Weighted Anderson clusters for the spin-1 Heisenberg two-leg ladder with four-spin exchange

Each cell n ∈ ℤ has spins aₙ and bₙ of length 1 (ħ = 1), and

H = Σₙ [aₙ·aₙ₊₁ + bₙ·bₙ₊₁ + 2 aₙ·bₙ − 0.5 (aₙ·bₙ₊₁)(bₙ·aₙ₊₁)].

Bound the ground-state energy per cell, e, by sharing each coupling among its copies in a finite cluster, equally and then optimally.

Gaps come from the printed, rounded bounds.

If the translates of K add up to H, then e is at least K's lowest level. All bounds are verified and rounded outwards. On the consecutive sites a₁, b₁, a₂, b₂ (written a₁…b₂), equal shares give

K = a₁·a₂ + b₁·b₂ + a₁·b₁ + a₂·b₂ − (1/2) (a₁·b₂)(b₁·a₂).

For total spin 0, with a₁ + b₁ of length 0, 1 or 2, the matrix is [[−14/3, −7√3/6, −√5/6], [−7√3/6, −4, −√15/6], [−√5/6, −√15/6, −7/3]]. The sectors of K begin at −6.5 for total spin 0 (3 multiplets), −5.5 for 1 (6), −3.5 for 2 (6), −0.5 for 3 (3) and 3.5 for 4 (1). So e ≥ −6.5.

On a₁…a₃, equal shares give

K = (1/2) (a₁·a₂ + a₂·a₃) + b₁·b₂ + a₁·b₁ + a₂·b₂ − (1/2) (a₁·b₂)(b₁·a₂).

The lowest sectors of K begin at −5.307 for total spin 0 (6 multiplets), −6.0922 for 1 (15), −4.928 for 2 (15) and −2.990 for 3 (10). So e ≥ −6.093.

The lowest multiplet has ⟨a₁·a₂⟩ = −1.25 and ⟨a₂·a₃⟩ = −1.09; ⟨a₁·b₁⟩ = −1.57 and ⟨a₂·b₂⟩ = −1.50. To first order, moving part of a positive coupling to a copy with a higher mean raises the level. Optimizing and rounding gives

K = 0.4 a₁·a₂ + 0.6 a₂·a₃ + b₁·b₂ + 0.5 a₁·b₁ + 1.5 a₂·b₂ − 0.5 (a₁·b₂)(b₁·a₂).

The lowest sectors of K begin at −5.358 for total spin 0, −6.065 for 1, −5.061 for 2 and −3.372 for 3. So e ≥ −6.065.

Matrix-product states of bond dimension χ give e ≤ −5.248 (χ = 2), −5.595 (χ = 4), −5.660 (χ = 8), −5.678 (χ = 16) and −5.680 (χ = 32 to 48). For 7 of the 11 clusters tried, picked by their results, the table has the lower bound with equal shares, that level's total spin, and the bound with optimized shares. A gap is the distance to −5.680 as a fraction of |e| ≈ 5.680.

cluster | spins | states | equal shares | total spin | gap | optimized | gap | time
a₁…b₂ | 4 | 81 | −6.5 | 0 | 14% | −6.5 | 14% | 0.01 s
a₁…a₃ | 5 | 243 | −6.093 | 1 | 7.3% | −6.065 | 6.8% | 0.03 s
b₁…a₄ | 6 | 729 | −5.862 | 2 | 3.2% | −5.861 | 3.2% | 0.06 s
a₁…a₄ | 7 | 2187 | −5.902 | 1 | 3.9% | −5.837 | 2.8% | 0.1 s
a₁…b₄ | 8 | 6561 | −5.952 | 0 | 4.8% | −5.821 | 2.5% | 1 s
b₁…a₅ | 8 | 6561 | −5.873 | 0 | 3.4% | −5.833 | 2.7% | 0.7 s
a₁…a₅ | 9 | 19683 | −5.839 | 1 | 2.8% | −5.772 | 1.6% | 2 s

So −5.772 ≤ e ≤ −5.680. The lower bound comes from the row a₁…a₅, whose shares are listed below. Optimized, a₁…a₄ already beats the −5.839 of nine spins with equal shares. On a₁…a₄ optimizing gains 0.065. With the rest kept equal, reweighting aₙ·aₙ₊₁ and bₙ·bₙ₊₁ alone recovers 6% of the unrounded gain; aₙ·bₙ alone, 70%; (aₙ·bₙ₊₁)(bₙ·aₙ₊₁) alone, 7% (separate gains need not add up).

On a₁…a₅, the rounded shares below, listed from left to right, prove e ≥ −5.772. At the optimum, some state of the lowest level gives all copies of a term one mean. The means are uncertified.

term | copies' means at equal shares | new shares | common mean at the optimum | trial state
aₙ·aₙ₊₁ | −1.12, −1.05, −1.05, −1.14 | 0.16, 0.34, 0.33, 0.17 | −1.055 | −0.990
bₙ·bₙ₊₁ | −1.13, −1.03, −1.16 | 0.2, 0.49, 0.31 | −1.075 | −0.990
aₙ·bₙ | −1.70, −1.55, −1.53, −1.56 | 0.03, 0.7, 0.91, 0.36 | −1.580 | −1.616
(aₙ·bₙ₊₁)(bₙ·aₙ₊₁) | 0.97, 0.92, 0.94 | −0.16, −0.1, −0.24 | 0.961 | 0.940

Periodic rings have the uncertified energies per cell −5.8203 for 4 cells (below [−5.772, −5.680]) and −5.5467 for 5 (above).

With coupling J on (aₙ·bₙ₊₁)(bₙ·aₙ₊₁), the cluster a₁…a₃ has these rounded best shares. The upper bounds use χ ≤ 16.

J | equal-share bound | shares of aₙ·aₙ₊₁ | aₙ·bₙ | e ≥ | e ≤
−0.25 | −5.851 | 0.4, 0.6 | 0.6, 1.4 | −5.825 | −5.446
−0.75 | −6.337 | 0.4, 0.6 | 0.5, 1.5 | −6.308 | −5.915
−1 | −6.582 | 0.4, 0.6 | 0.5, 1.5 | −6.552 | −6.155
−1.5 | −7.076 | 0.3, 0.7 | 0.5, 1.5 | −7.044 | −6.647